Bounding H² instead of H: an Ising–XXZ model on a triangle

Each site has a spin ½ with Pauli matrices X, Y, Z, and a string is a product of these. Enclose the lowest eigenvalue E₀ of
  (a) H = Z₁Z₂ + 4Z₁Z₃ + 4Z₂Z₃ + 3X₁X₃ + 3Y₁Y₃
  (b) H = 2Z₁Z₂ + 2Z₁Z₃ + 2Z₂Z₃ + X₁X₂ + Y₁Y₂

Bounds, including intermediate ones, are rounded outwards (lower ones down, upper ones up). Percentages come from the rounded numbers as printed.

(a) A sum Σ aP of mutually anticommuting strings squares to Σ a², so it is at least −√(Σ a²). Splitting the terms into such groups,
  Z₁Z₂ + 3X₁X₃ ≥ −√(1 + 9) = −√10
  4Z₂Z₃ + 3Y₁Y₃ ≥ −√(16 + 9) = −5
  4Z₁Z₃ ≥ −4
and E₀ ≥ −9 − √10 ≥ −12.1623.

In H², only commuting pairs leave cross terms:
  2(Z₁Z₂)(4Z₁Z₃) = 8Z₂Z₃
  2(Z₁Z₂)(4Z₂Z₃) = 8Z₁Z₃
  2(4Z₁Z₃)(4Z₂Z₃) = 32Z₁Z₂
  2(4Z₁Z₃)(3X₁X₃) = −24Y₁Y₃
  2(4Z₁Z₃)(3Y₁Y₃) = −24X₁X₃
  2(3X₁X₃)(3Y₁Y₃) = −18Z₁Z₃
So H² = 51 + 8Z₂Z₃ − 10Z₁Z₃ + 32Z₁Z₂ − 24Y₁Y₃ − 24X₁X₃. Shifting H cancels Z₂Z₃: (H − 1)² = 52 − 18Z₁Z₃ + 30Z₁Z₂ − 30Y₁Y₃ − 30X₁X₃.

Grouping again,
  30Z₁Z₂ − 30X₁X₃ ≤ √(900 + 900) = 30√2
  −18Z₁Z₃ − 30Y₁Y₃ ≤ 48 (term by term)
Thus (H − 1)² ≤ 100 + 30√2 and E₀ ≥ −10.9343.

Squaring once more helps. B = (H − 1)² − 52 has B² = 3024 − 1080Z₂Z₃ − 1080X₁X₃ − 1080Y₁Y₃ − 1800Z₁Z₃, where
  −1080Z₂Z₃ − 1080Y₁Y₃ ≤ √(1166400 + 1166400) = 1080√2
  −1080X₁X₃ − 1800Z₁Z₃ ≤ 2880 (term by term)
so B ≤ 86.2053 and E₀ ≥ −10.7561.

For an upper bound, take the state (unnormalized, with Z = 1 on ↑):
  3|↑↓↓⟩ − 5|↓↓↑⟩ on sites 1, 2 and 3, with ⟨X₁X₃⟩ = ⟨Y₁Y₃⟩ = −15/17, ⟨Z₁Z₂⟩ = 8/17, ⟨Z₁Z₃⟩ = −1, ⟨Z₂Z₃⟩ = −8/17
This gives ⟨H⟩ = 8/17 + 4·(−1) + 4·(−8/17) + 3·(−15/17) + 3·(−15/17) = −182/17 ≤ −10.7058.

Hence −10.7561 ≤ E₀ ≤ −10.7058, a gap of 0.47% of the trial energy's depth below the spectrum's mean (at 0). Numerically (uncertified) E₀ ≈ −10.7082, so the lower bound has 95% of the slack.

(b) Grouping the terms,
  X₁X₂ + 2Z₁Z₃ ≥ −√(1 + 4) = −√5
  Y₁Y₂ + 2Z₂Z₃ ≥ −√(1 + 4) = −√5
  2Z₁Z₂ ≥ −2
and E₀ ≥ −2 − 2√5 ≥ −6.4722.

The cross terms are
  2(2Z₁Z₂)(2Z₁Z₃) = 8Z₂Z₃
  2(2Z₁Z₂)(2Z₂Z₃) = 8Z₁Z₃
  2(2Z₁Z₂)(X₁X₂) = −4Y₁Y₂
  2(2Z₁Z₂)(Y₁Y₂) = −4X₁X₂
  2(2Z₁Z₃)(2Z₂Z₃) = 8Z₁Z₂
  2(X₁X₂)(Y₁Y₂) = −2Z₁Z₂
So H² = 14 + 8Z₂Z₃ + 8Z₁Z₃ − 4Y₁Y₂ − 4X₁X₂ + 6Z₁Z₂. Shifting H cancels Z₂Z₃ and Z₁Z₃: (H − 2)² = 18 − 8Y₁Y₂ − 8X₁X₂ − 2Z₁Z₂.

Grouping again,
  −8X₁X₂ − 2Z₁Z₂ − 8Y₁Y₂ ≤ 18 (term by term)
Thus (H − 2)² ≤ 36 and E₀ ≥ −4.

For an upper bound, take the state:
  |↑↓↓⟩ − |↓↑↓⟩ on sites 1, 2 and 3, with ⟨X₁X₂⟩ = ⟨Y₁Y₂⟩ = ⟨Z₁Z₂⟩ = −1, ⟨Z₁Z₃⟩ = ⟨Z₂Z₃⟩ = 0
This gives ⟨H⟩ = 2·(−1) − 1 − 1 = −4. The bounds meet, so E₀ = −4.